Randomly cut springs in a harmonic triangular superlattice: the zero-point energy

Atoms of mass 1 (A) and 1/4 (B) on the infinite triangular superlattice (a triangular lattice with A on one of its three sublattices and B on the others) have one displacement x each. An A site (1/3 of all) has 6 AB bonds, and a B site has 3 AB bonds and 3 BB bonds. A bond costs ½K(x_i − x_j)², with K = 1 (AB) and 2 (BB). Independently, with probability 1/2, each BB bond is removed.
Bound the quantum ground-state energy per atom, e, with ħ = 1.

Bounds and ranges, including those in percent, are rounded outwards (lower ends down, upper ends up). Gaps and other percentages come from the printed bounds.

Let ξ = 1 or 0 be the factor on a BB bond's stiffness, so that ξ_k = ⟨ξᵏ⟩ = 1/2 for every k ≥ 1. With D the force-constant matrix in mass-weighted coordinates, e = ½ tr √D per atom. This is 2.3312 to 2.3314 if every ξ = 1, and 1.5098 to 1.5099 if every ξ = 0. It is jointly concave in the ξ's and, as a trace norm, jointly convex in their square roots. By Jensen's inequality, the uniform crystal with ξ = 1/2 gives e ≤ 1.981, and that with ξ = 1/4 = ⟨√ξ⟩² gives e ≥ 1.768. Raising one ξ lowers D^(−1/2), and with it the slope of e in any other, so e is also concave in the probability. Two pure domains thus give e ≥ 1/2 × 2.3312 + 1/2 × 1.5098 ≥ 1.920.

At most μ₀ = 1 mode per atom can have ω > 0. The moments μ_k = tr Dᵏ per atom are sums over closed walks on the springs. Staying on one has the weight K(1/m_i + 1/m_j), and stepping to another at the same atom ±K/m. Using one BB bond j times brings a factor ξ_j:
μ₁ = 10 + 16ξ₁ = 18
μ₂ = 124 + 384ξ₁ + 256ξ₂ + 256ξ₁² = 508
μ₃ = 1656 + 7104ξ₁ + 9216ξ₂ + 9216ξ₁² + 4096ξ₃ + 12288ξ₁ξ₂ + 2048ξ₁³ = 17496
μ₄ = 22960 + 118272ξ₁ + 225280ξ₂ + 221184ξ₁² + 196608ξ₃ + 589824ξ₁ξ₂ + 98304ξ₁³ + 65536ξ₄ + 262144ξ₁ξ₃ + 147456ξ₂² + 229376ξ₁²ξ₂ = 671920

Now 2e sums ω over the modes, and μ_k sums ω²ᵏ. By Hölder's inequality, e ≤ ½√(μ₀μ₁) ≤ 2.1214 and e ≥ ½√(μ₁³/μ₂) ≥ 1.6941. Polynomials that are nonnegative for ω ≥ 0 and have no odd power beyond ω, summed over the modes, do better:
(ω − 3)²(ω − 6)²(ω² + 18ω + 99) = ω⁶ − 108ω⁴ + 6075ω² − 26244ω + 32076 ≥ 0, so 52488e ≤ 32076μ₀ + 6075μ₁ − 108μ₂ + μ₃, or e ≤ 1.9826.
ω(ω − 4)²(ω − 6)²(31ω³ + 620ω² + 4444ω + 12000) = 31ω⁸ − 3368ω⁶ + 137968ω⁴ − 3200256ω² + 6912000ω ≥ 0, so 13824000e ≥ 3200256μ₁ − 137968μ₂ + 3368μ₃ − 31μ₄, or e ≥ 1.8528.

Such polynomials with n double roots need the moments up to μ_2n, and the best roots are Gauss nodes. The moments are exact, from an expansion in the fluctuations of ξ with the listed number of terms.
n | μ_2n/μ_(2n−1) | terms | e ≥ | e ≤ | gap/upper bound | seconds from n − 1 to n
2 | 38.4 | 107 | 1.8620 | 1.9822 | 6.1% | 0.002
3 | 42.9 | 564 | 1.9080 | 1.9585 | 2.6% | 0.003
4 | 45.3 | 2895 | 1.9304 | 1.9524 | 1.1% | 0.009
5 | 46.8 | 14553 | 1.9384 | 1.9505 | 0.62% | 0.04
6 | 47.9 | 70560 | 1.9410 | 1.9492 | 0.42% | 0.3
8 | 49.3 | 1578186 | 1.9442 | 1.9480 | 0.20% | 10
In all, 1.9442 ≤ e ≤ 1.9480.

The random mixture lies 1.2% to 1.5% above two pure domains. At other probabilities, with n = 7:
probability | μ₁ | μ₂ | e ≥ | e ≤ | excess over domains
0.1 | 24.4 | 907.36 | 2.2549 | 2.2595 | 0.2% to 0.5%
0.25 | 22 | 748 | 2.1417 | 2.1468 | 0.7% to 1.0%
0.75 | 14 | 300 | 1.7308 | 1.7364 | 0.9% to 1.3%
0.9 | 11.6 | 190.56 | 1.5978 | 1.6026 | 0.3% to 0.7%